Local energies for a lattice exciton on a triangle with three tails

The bonds ⟨ij⟩ are 1–2, 1–3, 1–4, 2–3, 2–5, 3–6. An electron hops with amplitude −t and a hole with −t′. They have energy U on the same site and V on bonded sites. Enclose the lowest eigenvalue E₀ for
  (a) t = 1; t′ = 4; U = −6; V = 0
  (b) t = 1; t′ = 4; U = −3; V = −2
  (c) t = 2; t′ = 2; U = −6; V = −1

Bounds are rounded outwards (lower ones down, upper ones up). Percentages come from the rounded numbers as printed.

(a) Let ψ depend on the particles' sites, in the order named. No off-diagonal element is positive, so by Perron–Frobenius some ground state is nonnegative and has every symmetry. Up to the site permutations (1 2 3)(4 5 6) and (1 2)(4 5), the amplitudes (with their weights) are ψ₁ on [1,1] (3), ψ₂ on [1,2] (6), ψ₃ on [1,4] (3), ψ₄ on [1,5] (6), ψ₅ on [4,1] (3), ψ₆ on [4,2] (6), ψ₇ on [4,4] (3), ψ₈ on [4,5] (6). The weight w counts the configurations that share an amplitude. H is symmetric for the squared norm Σ wψ², and ⟨H⟩ = Σ wψ(Hψ)/Σ wψ². On the amplitudes, H acts as
  (Hψ)₁ = −6ψ₁ − 10ψ₂ − 4ψ₃ − ψ₅
  (Hψ)₂ = −5ψ₁ − 5ψ₂ − 4ψ₄ − ψ₆
  (Hψ)₃ = −4ψ₁ − 2ψ₄ − ψ₇
  (Hψ)₄ = −4ψ₂ − ψ₃ − ψ₄ − ψ₈
  (Hψ)₅ = −ψ₁ − 8ψ₆ − 4ψ₇
  (Hψ)₆ = −ψ₂ − 4ψ₅ − 4ψ₆ − 4ψ₈
  (Hψ)₇ = −ψ₃ − 4ψ₅ − 6ψ₇
  (Hψ)₈ = −ψ₄ − 4ψ₆
The row sums are −21, −15, −7, −7, −13, −13, −11, −5, so E₀ ≥ −21 (Gershgorin).

For any positive ψ, the lowest level is a weighted average of the entry-by-entry ratios Hψ/ψ, as the overlap of ψ with that nonnegative ground state shows. So the least ratio is a lower bound (Barta), while ⟨H⟩ is an upper bound. ψ = (3, 2, 1, 1, 1, 1, 1, 1) gives Hψ = (−43, −30, −15, −11, −15, −14, −11, −5), with ratios of about −14.33, −15, −15, −11, −15, −14, −11, −5. The least gives E₀ ≥ −15, and ⟨H⟩ = (−387 − 360 − 45 − 66 − 45 − 84 − 33 − 30)/(27 + 24 + 3 + 6 + 3 + 6 + 3 + 6) = −175/13 ≤ −13.4615.

ψ = (12, 8, 4, 3, 4, 4, 3, 2) gives Hψ = (−172, −116, −57, −41, −56, −48, −38, −19), with ratios of about −14.33, −14.5, −14.25, −13.67, −14, −12, −12.67, −9.5. The least gives E₀ ≥ −29/2 = −14.5, and ⟨H⟩ = (−6192 − 5568 − 684 − 738 − 672 − 1152 − 342 − 228)/(432 + 384 + 48 + 54 + 48 + 96 + 27 + 24) = −5192/371 ≤ −13.9946.

Hence −14.5 ≤ E₀ ≤ −13.9946, a gap of 6.3% of the trial energy's depth below the best unsymmetrized configuration (at −6). Numerically (uncertified) E₀ ≈ −14.1654, so the lower bound has 66% of the slack.

(b) Now
  (Hψ)₁ = −3ψ₁ − 10ψ₂ − 4ψ₃ − ψ₅
  (Hψ)₂ = −5ψ₁ − 7ψ₂ − 4ψ₄ − ψ₆
  (Hψ)₃ = −4ψ₁ − 2ψ₃ − 2ψ₄ − ψ₇
  (Hψ)₄ = −4ψ₂ − ψ₃ − ψ₄ − ψ₈
  (Hψ)₅ = −ψ₁ − 2ψ₅ − 8ψ₆ − 4ψ₇
  (Hψ)₆ = −ψ₂ − 4ψ₅ − 4ψ₆ − 4ψ₈
  (Hψ)₇ = −ψ₃ − 4ψ₅ − 3ψ₇
  (Hψ)₈ = −ψ₄ − 4ψ₆
The row sums are −18, −17, −9, −7, −15, −13, −8, −5, so E₀ ≥ −18.

ψ = (5, 5, 2, 2, 2, 2, 1, 1) gives Hψ = (−75, −70, −29, −25, −29, −25, −13, −10), with ratios −15, −14, −14.5, −12.5, −14.5, −12.5, −13, −10. The least gives E₀ ≥ −15, and ⟨H⟩ = (−1125 − 2100 − 174 − 300 − 174 − 300 − 39 − 60)/(75 + 150 + 12 + 24 + 12 + 24 + 3 + 6) = −712/51 ≤ −13.9607.

ψ = (12, 11, 5, 4, 5, 4, 3, 2) gives Hψ = (−171, −157, −69, −55, −66, −55, −34, −20), with ratios of about −14.25, −14.27, −13.8, −13.75, −13.2, −13.75, −11.33, −10. The least gives E₀ ≥ −157/11 ≥ −14.2728, and ⟨H⟩ = (−6156 − 10362 − 1035 − 1320 − 990 − 1320 − 306 − 240)/(432 + 726 + 75 + 96 + 75 + 96 + 27 + 24) = −7243/517 ≤ −14.0096.

Hence −14.2728 ≤ E₀ ≤ −14.0096, a gap of 2.4% of the trial energy's depth below the best unsymmetrized configuration (at −3). Numerically E₀ ≈ −14.0795, so the lower bound has 73% of the slack.

(c) Now
  (Hψ)₁ = −6ψ₁ − 8ψ₂ − 2ψ₃ − 2ψ₅
  (Hψ)₂ = −4ψ₁ − 5ψ₂ − 2ψ₄ − 2ψ₆
  (Hψ)₃ = −2ψ₁ − ψ₃ − 4ψ₄ − 2ψ₇
  (Hψ)₄ = −2ψ₂ − 2ψ₃ − 2ψ₄ − 2ψ₈
  (Hψ)₅ = −2ψ₁ − ψ₅ − 4ψ₆ − 2ψ₇
  (Hψ)₆ = −2ψ₂ − 2ψ₅ − 2ψ₆ − 2ψ₈
  (Hψ)₇ = −2ψ₃ − 2ψ₅ − 6ψ₇
  (Hψ)₈ = −2ψ₄ − 2ψ₆
The row sums are −18, −13, −9, −8, −9, −8, −10, −4, so E₀ ≥ −18.

ψ = (3, 2, 1, 1, 1, 1, 1, 1) gives Hψ = (−38, −26, −13, −10, −13, −10, −10, −4), with ratios of about −12.67, −13, −13, −10, −13, −10, −10, −4. The least gives E₀ ≥ −13, and ⟨H⟩ = (−342 − 312 − 39 − 60 − 39 − 60 − 30 − 24)/(27 + 24 + 3 + 6 + 3 + 6 + 3 + 6) = −151/13 ≤ −11.6153.

ψ = (20, 13, 6, 4, 6, 4, 4, 2) gives Hψ = (−248, −161, −70, −50, −70, −50, −48, −16), with ratios of about −12.4, −12.38, −11.67, −12.5, −11.67, −12.5, −12, −8. The least gives E₀ ≥ −25/2 = −12.5, and ⟨H⟩ = (−14880 − 12558 − 1260 − 1200 − 1260 − 1200 − 576 − 192)/(1200 + 1014 + 108 + 96 + 108 + 96 + 48 + 24) = −5521/449 ≤ −12.2962.

Hence −12.5 ≤ E₀ ≤ −12.2962, a gap of 3.2% of the trial energy's depth below the best unsymmetrized configuration (at −6). Numerically E₀ ≈ −12.3152, so the lower bound has 91% of the slack.